Moment hierarchy for the spin-1/2 Heisenberg model on the frustrated bilayer honeycomb lattice, J = (0.4, 1, 0.4)

Spins 1/2 sit on the infinite frustrated bilayer honeycomb lattice. Its 2D cell has four sites (A1 to A4), and A4(−1,0) is A4 shifted by (−1,0) cells. Each cell's 14 bonds form three symmetry classes:
class 1, J₁ = 0.4: A1–A4, A1–A4(−1,0), A1–A4(0,−1), A2–A3, A2–A3(1,0), A2–A3(0,1) (in a layer, making separate nets)
class 2, J₂ = 1: A1–A3, A2–A4 (rungs, making dimers)
class 3, J₃ = 0.4: A1–A2, A1–A2(−1,0), A1–A2(0,−1), A3–A4, A3–A4(−1,0), A3–A4(0,−1) (diagonals between the layers, making separate nets)
H = Σ J Sᵢ·Sⱼ counts each bond once, with ħ = 1. Bound the ground-state energy per site, e.

Bounds and proved ranges are rounded outwards (lower ends down, upper ends up), and a tiny safety margin can shift even round values. Gaps and percentages come from the printed numbers.

Let c₁, c₂, c₃ be the means of ⟨S·S⟩ over each class. Then e = 0.6 c₁ + 0.5 c₂ + 0.6 c₃. Squares give a first bound. Their four-spin terms cancel by S×S = iS, and an unbonded pair is given its extreme S·S.
Let S be A1's spin, and L₁ the sum over A4, A4(−1,0), A4(0,−1), L₂ the spin of A3 and L₃ the sum over A2, A2(−1,0), A2(0,−1). For U = −1.5 S − 0.11 L₁ − 0.5 L₂ − 0.11 L₃ + iS×(0.23 L₁ + L₂ + 0.23 L₃) and V = 0.75 + S·(0.23 L₁ + L₂ + 0.23 L₃),
  0 ≤ U†·U + V² = 2.25 + 1.2615 S·L₁ + 4S·L₂ + 1.2615 S·L₃ + 0.051775 L₁² + 0.455 L₁·L₂ + 0.10355 L₁·L₃ + L₂² + 0.455 L₂·L₃ + 0.051775 L₃².
On average S·L₁ = 3c₁, S·L₂ = c₂, S·L₃ = 3c₃, L₁² ≤ 3.75, L₁·L₂ = 3c₃, L₁·L₃ ≤ 1.5 + 3c₂, L₂² = 0.75, L₂·L₃ = 3c₁ and L₃² ≤ 3.75, so 5.1495 c₁ + 4.31065 c₂ + 5.1495 c₃ ≥ −283491/80000.
Multiplying by 0.1165 gives e ≥ −0.41284 + R, with the remainder R = 0.00009 c₁ − 0.0022 c₂ + 0.00009 c₃ (rounded away from zero). Since c₁ ≥ −3/4, c₂ ≤ 1/4 and c₃ ≥ −3/4, R ≥ −0.00069. So e ≥ −0.4136.

Any state bounds e from above. These repeat a unit along the given cell vectors, perhaps with commuting or disjoint gates on top, so that interval arithmetic can evaluate them on the infinite lattice.
optimized unit | repeated by | e ≤
four unentangled spins | (1,0) (0,1) | −0.175 + 10⁻⁶
four spins with 14 commuting gates exp(−iθSᶻSᶻ), one a bond, in local axes | (1,0) (0,1) | −0.2289
one 12-site cluster | (1,1) (1,−2) | −0.3749
one 12-site cluster joined by three 4-site gates | (1,1) (1,−2) | −0.3749

The matrix ⟨P†Q⟩ over any list of operators is positive semidefinite in every state. A ground state averaged over symmetries keeps its energy, so entries can be equated under translations and 24 point operations, and many vanish or coincide by spin symmetries and time reversal. Optimizing over the remaining entries, or moments, is a semidefinite program, whose dual certificate is verified in interval arithmetic. The list is centred on A1, with 1 included, and reach is the sum of an operator's sites' distances from the centre, in bonds. For example, with A1, A4, A3 as sites 0 to 2, the matrix's real part, summed over components, includes
P \ Q | S₀ | S₁ | S₂ | iS₀×S₁ | iS₀×S₂
S₀ | 3/4 | c₁ | c₂ | −c₁ | −c₂
S₁ | c₁ | 3/4 | c₃ | c₁ | 0
S₂ | c₂ | c₃ | 3/4 | 0 | c₂
iS₀×S₁ | −c₁ | c₁ | 0 | 3/8 − (1/2)c₁ | (1/2)c₃
iS₀×S₂ | −c₂ | 0 | c₂ | (1/2)c₃ | 3/8 − (1/2)c₂

rung | operators added (how many) | moments | e ≥ | relative gap to −0.3749 | uncertified c₁, c₂, c₃ | seconds
1 | Sᵢ to reach 1 (8) | 5 | −0.5251 | 40% | −0.75, 0.75, −0.75 | <0.1
2 | Sᵢ to reach 4 (62) | 37 | −0.5251 | 40% | −0.75, 0.75, −0.75 | <0.1
3 | Sᵢ·Sⱼ on bonds to reach 8 (175) | 267 | −0.3751 | 0.053% | 0.00, −0.75, 0.00 | 0.7
4 | Sᵢ×Sⱼ on bonds to reach 6 (103) | 513 | −0.3751 | 0.053% | 0.00, −0.75, 0.00 | 0.9
5 | rank-2 SᵢSⱼ on bonds to reach 6 (103) | 513 | −0.3751 | 0.053% | 0.00, −0.75, 0.00 | 1
6 | products of spins two steps apart to reach 3 (108) | 1035 | −0.3751 | 0.053% | 0.00, −0.75, 0.00 | 3
7 | three-spin products to reach 2 (84) | 1291 | −0.3751 | 0.053% | 0.00, −0.75, 0.00 | 5
8 | products of spins two steps apart to reach 4 (324) | 2065 | −0.3751 | 0.053% | 0.00, −0.75, 0.00 | 13
Rank 2 is the symmetric traceless part of the tensor product, and pairs two steps apart get all three products. Three-spin products live on connected triples, as Sᵢ(Sⱼ·Sₖ) and Sᵢ·(Sⱼ×Sₖ). The levels of a bond require −c₂ ≥ −0.25, but rungs 1 and 2 have −0.75 and −0.75. Rung 3 has 0.75.

Starting from rung 7's −0.3751, each group of operators is either dropped or extended by one shell, and the extensions' gains were used to choose rung 8:
operators | e ≥ if dropped | next reach (how many) | moments | e ≥ if extended
Sᵢ | −0.3751 | 5 (92) | 1537 | −0.3751
Sᵢ·Sⱼ on bonds | −0.3751 | 9 (259) | 1494 | −0.3751
Sᵢ×Sⱼ on bonds | −0.3751 | 7 (163) | 1617 | −0.3751
rank-2 SᵢSⱼ on bonds | −0.3751 | 7 (163) | 1617 | −0.3751
products of spins two steps apart | −0.3751 | 4 (324) | 2065 | −0.3751
three-spin products | −0.3751 | 3 (240) | 1687 | −0.3751

Rung 3 raises the −0.4136 worked out above to −0.3751, with a separate certificate that isn't printed. So −0.3751 ≤ e ≤ −0.3749. Diagonalizing 20 sites with periods (2,−3) (1,1) gives an uncertified −0.3750. Minimizing and maximizing a mean under rung 7 and e ≤ −0.3749 bounds it too.
symmetry-averaged mean | rung 8, uncertified | best trial state | proved range
c₁ | 0.000 | 0.000 | −0.010 to 0.010
c₂ | −0.750 | −0.750 | ≤ −0.749
c₃ | 0.000 | 0.000 | −0.010 to 0.010
S·S on A1–A1(1,0) (2 steps) | 0.000 | not run | −0.006 to 0.006
S·S on A1–A3(1,0) (2 steps) | 0.000 | not run | −0.006 to 0.005
S·S on A1–A4(1,−1) (3 steps) | 0.000 | not run | −0.008 to 0.008
S·S on A1–A2(1,−1) (3 steps) | 0.000 | not run | not run
S·S on A1–A1(1,1) (4 steps) | 0.000 | not run | not run

At other values of the spin S, rung 7 and a state with commuting gates, its repeating unit and angles chosen afresh for each row, give these bounds, beside the rung's uncertified means, all divided by S²:
S | e/S² ≥ | e/S² ≤ | relative gap | c₁ | c₂ | c₃ | S·S on A1–A1(1,0)
1 | −1.0001 | −0.8040 | 24% | 0.00 | −2.00 | 0.00 | 0.00
3/2 | −0.8334 | −0.7684 | 8.5% | 0.00 | −1.67 | 0.00 | 0.00
2 | −0.7700 | −0.7510 | 2.5% | −1.06 | 1.00 | −1.06 | 0.96
5/2 | −0.7556 | −0.7406 | 2.0% | −1.05 | 1.00 | −1.05 | 0.97
3 | −0.7461 | −0.7337 | 1.7% | −1.04 | 1.00 | −1.04 | 0.97